Ground-state bootstrap of two planar rotors with ferromagnetic coupling

The angles φⱼ have period 2π, and nⱼ = −i ∂/∂φⱼ has no cut-off. H = n₁² + n₂² + V, with
  V = −6 cos 2φ₁ − 4 cos(φ₁ − φ₂).
Bound the ground energy E₀ on both sides.

Bounds are rounded outwards (lower ones down, upper ones up). Gaps and growth factors come from the printed numbers.

The ground state is invariant under (φ₁, φ₂) → (−φ₁, −φ₂) and (φ₁, φ₂) → (φ₁ + π, φ₂ + π). For an angle θ, write i[H, θ] = 2κm with [θ, m] = i, and V′ = i[m, V]. The stationarity of m sin tθ is the recursion 2κt⟨m cos tθ m⟩ = ⟨V′ sin tθ⟩ − ½κt³⟨cos tθ⟩. For instance, at t = 1:
  θ = 2φ₁: κ = 4, m = 0.5n₁, V′ = 6 sin 2φ₁ + 2 sin(φ₁ − φ₂)
    ⟨m cos θ m⟩ = 0.375 − 0.25⟨cos 2φ₁⟩ + 0.125⟨cos(φ₁ + φ₂)⟩ − 0.375⟨cos 4φ₁⟩ − 0.125⟨cos(3φ₁ − φ₂)⟩
  θ = φ₁ − φ₂: κ = 2, m = 0.5n₁ − 0.5n₂, V′ = 6 sin 2φ₁ + 4 sin(φ₁ − φ₂)
    ⟨m cos θ m⟩ = 0.5 + 0.75⟨cos(φ₁ + φ₂)⟩ − 0.25⟨cos(φ₁ − φ₂)⟩ − 0.75⟨cos(3φ₁ − φ₂)⟩ − 0.5⟨cos(2φ₁ − 2φ₂)⟩

For a real periodic F, H is the local energy ε = (H exp F)/exp F plus a positive form in the operators ∂ⱼ − ∂ⱼF. Take
  F = 0.6 cos 2φ₁ + 0.6 cos(φ₁ − φ₂)
  ∂₁F = −1.2 sin 2φ₁ − 0.6 sin(φ₁ − φ₂)
  ∂₂F = 0.6 sin(φ₁ − φ₂)
  ε = −1.08 − 3.6 cos 2φ₁ − 0.72 cos(φ₁ + φ₂) − 2.8 cos(φ₁ − φ₂) + 0.72 cos 4φ₁ + 0.72 cos(3φ₁ − φ₂) + 0.36 cos(2φ₁ − 2φ₂)
A sum of squares proves ε ≥ −6.5, so E₀ ≥ −6.5. With more harmonics,
  F = 0.72 cos 2φ₁ + 0.36 cos(φ₁ + φ₂) + 1.03 cos(φ₁ − φ₂) − 0.03 cos 4φ₁ − 0.02 cos(3φ₁ − φ₂) − 0.05 cos(2φ₁ − 2φ₂)
  ε = −2.2465 − 2.8648 cos 2φ₁ − 0.7784 cos(φ₁ + φ₂) − 2.166 cos(φ₁ − φ₂) + 0.144 cos 2φ₂ + 0.5424 cos 4φ₁ + 0.642 cos(3φ₁ + φ₂) + 1.3264 cos(3φ₁ − φ₂) + 0.1176 cos(2φ₁ + 2φ₂) + 0.6753 cos(2φ₁ − 2φ₂) − 0.1728 cos 6φ₁ − 0.0432 cos(5φ₁ + φ₂) − 0.21 cos(5φ₁ − φ₂) − 0.2264 cos(4φ₁ − 2φ₂) − 0.206 cos(3φ₁ − 3φ₂) + 0.0072 cos 8φ₁ + 0.0072 cos(7φ₁ − φ₂) + 0.014 cos(6φ₁ − 2φ₂) + 0.008 cos(5φ₁ − 3φ₂) + 0.01 cos(4φ₁ − 4φ₂)
Now ε ≥ −5.63, so E₀ ≥ −5.63.

At level L, an operator O combines products of up to L of V's exponentials, and of up to L − 1 with one nⱼ. Every state has ⟨O†O⟩ ≥ 0, and the ground state is stationary and has ⟨O†[H, O]⟩ ≥ 0 too. The least and greatest ⟨H⟩ that they allow bound E₀, by exactly checked semidefinite duals. The gap is from the lower bound to the best trial energy, relative to the zero-point energy, E₀ − min V ≈ 4.72.

L | operators | lower, from ⟨O†O⟩ alone | lower | upper | gap | seconds
1 | 7 | −5.86 | −5.73 | none | 0.096 | 0.07
2 | 23 | −5.333 | −5.297 | −3.66 | 0.0039 | 0.2
3 | 51 | −5.292 | −5.27945 | −5.08 | 1.4×10⁻⁴ | 0.9
4 | 91 | −5.2833 | −5.278818 | −5.213 | 4.7×10⁻⁶ | 5

Trial states give E₀ ≤ −5.201 (a product state) and E₀ ≤ −5.278796 (all |nⱼ| ≤ 15). With constraints left out at level 2:

restriction | lower | distance from the best trial energy grows by
only multiples of one term's angle | −5.303 | ×1.3
⟨O†[H, O]⟩ ≥ 0 only at level 1, stationarity kept | −5.331 | ×2.9
no product of two exponentials | −5.356 | ×4.2
no new operator uses 2φ₁ | −5.54 | ×14
no new operator uses φ₁ − φ₂ | −5.42 | ×7.8

The constraints bound other means too. The last two columns are uncertified.

mean of | certified at level 2, with ⟨H⟩ ≤ the trial energy | an optimum of ⟨O†O⟩ ≥ 0 at level 1 | product state
cos(φ₁ − φ₂) | [0.767, 0.784] | 0.78 | 0.75
cos 2φ₁ | [0.709, 0.727] | 0.73 | 0.73
n₁² | [1.513, 1.607] | 1.17 | 1.59
n₁n₂ | [−0.207, −0.164] | −0.15 | 0 within 10⁻⁴
n₂² | [0.560, 0.621] | 0.47 | 0.61

Second-order perturbation theory gives −8.50, which is provably too low. The harmonic approximation min V + ½Σω, with min V ≈ −10 and ω ≈ 2.59, 7.57, gives −4.92, which is provably too high.